Error bounds on the occupation of 3a″ in trans-HCSH

HCSH is a chain H–C–S–H′ with dihedral angle τ (0° is cis), with z pointing from C to S and H in the yz plane on the +y side. It has C–H = 1.12 Å, C–S = 1.67 Å, S–H′ = 1.37 Å, ∠HCS = 102°, ∠H′SC = 101° and τ = 180°. Ĥ is the Coulomb Hamiltonian of 8 electrons (16 more are frozen) in 8 orbitals: 8a′² 9a′² 2a″² 10a′² of Hartree–Fock (RHF) in cc-pVDZ, and the 4 virtual combinations closest to the STO-3G space. Its rounded integrals define a finite-basis problem, not the continuum one. Energies are in mEh, with totals counted from E(RHF) = −436.460 Eh. The Fock levels are 8a′ −556 (61% on S), 9a′ −549 (42% on C), 2a″ −435 (84% on S), 10a′ −366 (73% on C), 3a″ 182 (84% on C), 11a′ 373 (49% on S), 12a′ 496 (51% on C) and 13a′ 598 (50% on H). Percentages are uncertified weights of orbitals on atoms and, below, of vectors in excitations i → a of the RHF determinant (only the largest are listed).

ψ is the lowest of 924 ¹A′ states (in Cs), and A is the occupation of 3a″, the number of electrons in that orbital. Operators are projected on these states. Enclose ⟨A⟩ in ψ from the means E, a and standard deviations σ, Δ of Ĥ, A in trial states φ: the normalized Møller–Plesset wavefunctions through a given order. A sharp floor under the second level may be used. Bounds are rounded outwards. Widths are taken from the printed bounds; other table entries, intermediate steps and diagnostics use unrounded values.

As an exception, ratios quoted in the text come from the printed numbers. Bounds on sin θ are rounded up, and the worst-case cos θ down.

The one-electron matrix of A has the rounded eigenvalues 0 (×7), 1. Filling the unrounded ones from either end with 4 pairs gives A₋ = 0 ≤ A ≤ A₊ = 2. The determinant is an eigenstate of A, with Δ = 0, and its σ² = 248² is 17% 9a′ 2a″ → 3a″ 12a′, 12% 8a′² → 11a′² and 9.7% 9a′² → 13a′². The second ¹A′ level (69% 2a″ → 3a″), rounded down, is β = 250. A verified Cholesky factorization of Ĥ − β plus a rank-one term proves that only ψ lies below it (this step needs the whole matrix, and is not timed below).

Write ψ = φ cos θ + χ sin θ, with χ ⊥ φ. Any admixture of levels above β adds to the spread of φ's energy, so (Temple, Eckart) tan θ ≤ σ/(β − E), which for order 1 is 91.15/(250 + 42.3): at worst, sin θ = 0.2977 and cos θ = 0.9546. If B ⪰ 0 has mean b in φ, Cauchy–Schwarz gives ⟨B⟩ ≥ ⟨ψ|B|φ⟩²/b ≥ (b cos θ − Δ sin θ)²/b for a positive bracket (Weinhold). Here a = 0.016 and Δ = 0.1599. For B = A the bracket is 0.016×0.9546 − 0.1599×0.2977 = −0.032, which adds nothing to A₋. For B = 2 − A the bracket is 1.984×0.9546 − 0.1599×0.2977 = 1.846, so ⟨A⟩ ≤ 2 − 1.846²/1.984 ≈ 0.29.

The same steps for each trial state, with the milliseconds taken to find it, give:
φ | dimension | ms | E | σ | a | Δ | sin θ ≤ | lower | upper
RHF | 1 | <0.1 | 0.0 | 248 | 0.000 | 0 | 0.704 | A₋ | 1.00
order 1 | 87 | 2 | −42.3 | 91.2 | 0.016 | 0.160 | 0.298 | A₋ | 0.29
order 2 | 625 | 3 | −48.9 | 41.7 | 0.026 | 0.204 | 0.139 | A₋ | 0.12
order 3 | 913 | 5 | −50.5 | 22.1 | 0.037 | 0.240 | 0.0733 | 0.009 | 0.083
order 4 | 924 | 7 | −51.0 | 12.7 | 0.043 | 0.260 | 0.0421 | 0.023 | 0.069
order 6 | 924 | 10 | −51.3 | 4.36 | 0.050 | 0.279 | 0.0145 | 0.041 | 0.059
order 8 | 924 | 12 | −51.3 | 1.50 | 0.0521 | 0.285 | 0.00499 | 0.0492 | 0.0550

The width at order 8 is 11% of 0.0532, the distance from RHF's 0 to the uncertified true 0.0532.

Diagonalization (uncertified) gives E₀ = −51.28 and ⟨A⟩ = 0.05317, and locates the slack. For some of the trial states, the table compares the bound on sin θ that an exact E₀ would allow with the true value, and then shows what the error χ is made of and how much it changes ⟨A⟩:
φ | E − E₀ | Eckart's √((E − E₀)/(β − E₀)) | true sin θ | χ | cosine of χ and (A − a)φ | linear term, sin 2θ ⟨χ, Aφ⟩ | ⟨A⟩ − a
order 1 | 9.0 | 0.18 | 0.13 | 48% singles | 0.47 | 0.019 | 0.037
order 2 | 2.4 | 0.090 | 0.072 | 49% doubles | 0.72 | 0.021 | 0.027
order 3 | 0.78 | 0.051 | 0.043 | 45% doubles | 0.70 | 0.014 | 0.016
order 4 | 0.26 | 0.030 | 0.025 | 52% doubles | 0.73 | 0.0093 | 0.010
order 6 | 0.031 | 0.011 | 0.0084 | 60% doubles | 0.71 | 0.0033 | 0.0034

At order 2, the bound on sin θ is 1.9 times the truth: it allows for an error only 301 above E₀, while the root-mean-square excitation is 581.

With order 8's sin θ ≤ 0.00499, other observables are bounded too:
observable | range | RHF | a | Δ | lower | upper
electric field gradient at S, Σq(3x² − r²)/r⁵ over all other charges q, about that nucleus (in a.u.) | [−7.6, 12.3] | −0.91 | −0.428 | 3.85 | −0.467 | −0.389
number of promoted electrons, the total occupation of the orbitals that RHF leaves empty | [0, 8] | 0 | 0.1051 | 0.446 | 0.1007 | 0.1098

Varying S–H′, with new orbitals, order 8 gives:
S–H′ | β − E | σ | sin θ ≤ | range | a | Δ | lower | upper
1.20 Å | 306 | 1.30 | 0.00423 | [0, 2] | 0.0514 | 0.285 | 0.0490 | 0.0539
1.37 Å | 301 | 1.50 | 0.00499 | [0, 2] | 0.0521 | 0.285 | 0.0492 | 0.0550
1.60 Å | 259 | 2.33 | 0.00902 | [0, 2] | 0.054 | 0.288 | 0.049 | 0.060
1.80 Å | 205 | 3.75 | 0.0183 | [0, 2] | 0.059 | 0.294 | 0.048 | 0.070
2.20 Å | 149 | 7.16 | 0.0479 | [0, 2] | 0.073 | 0.312 | 0.045 | 0.107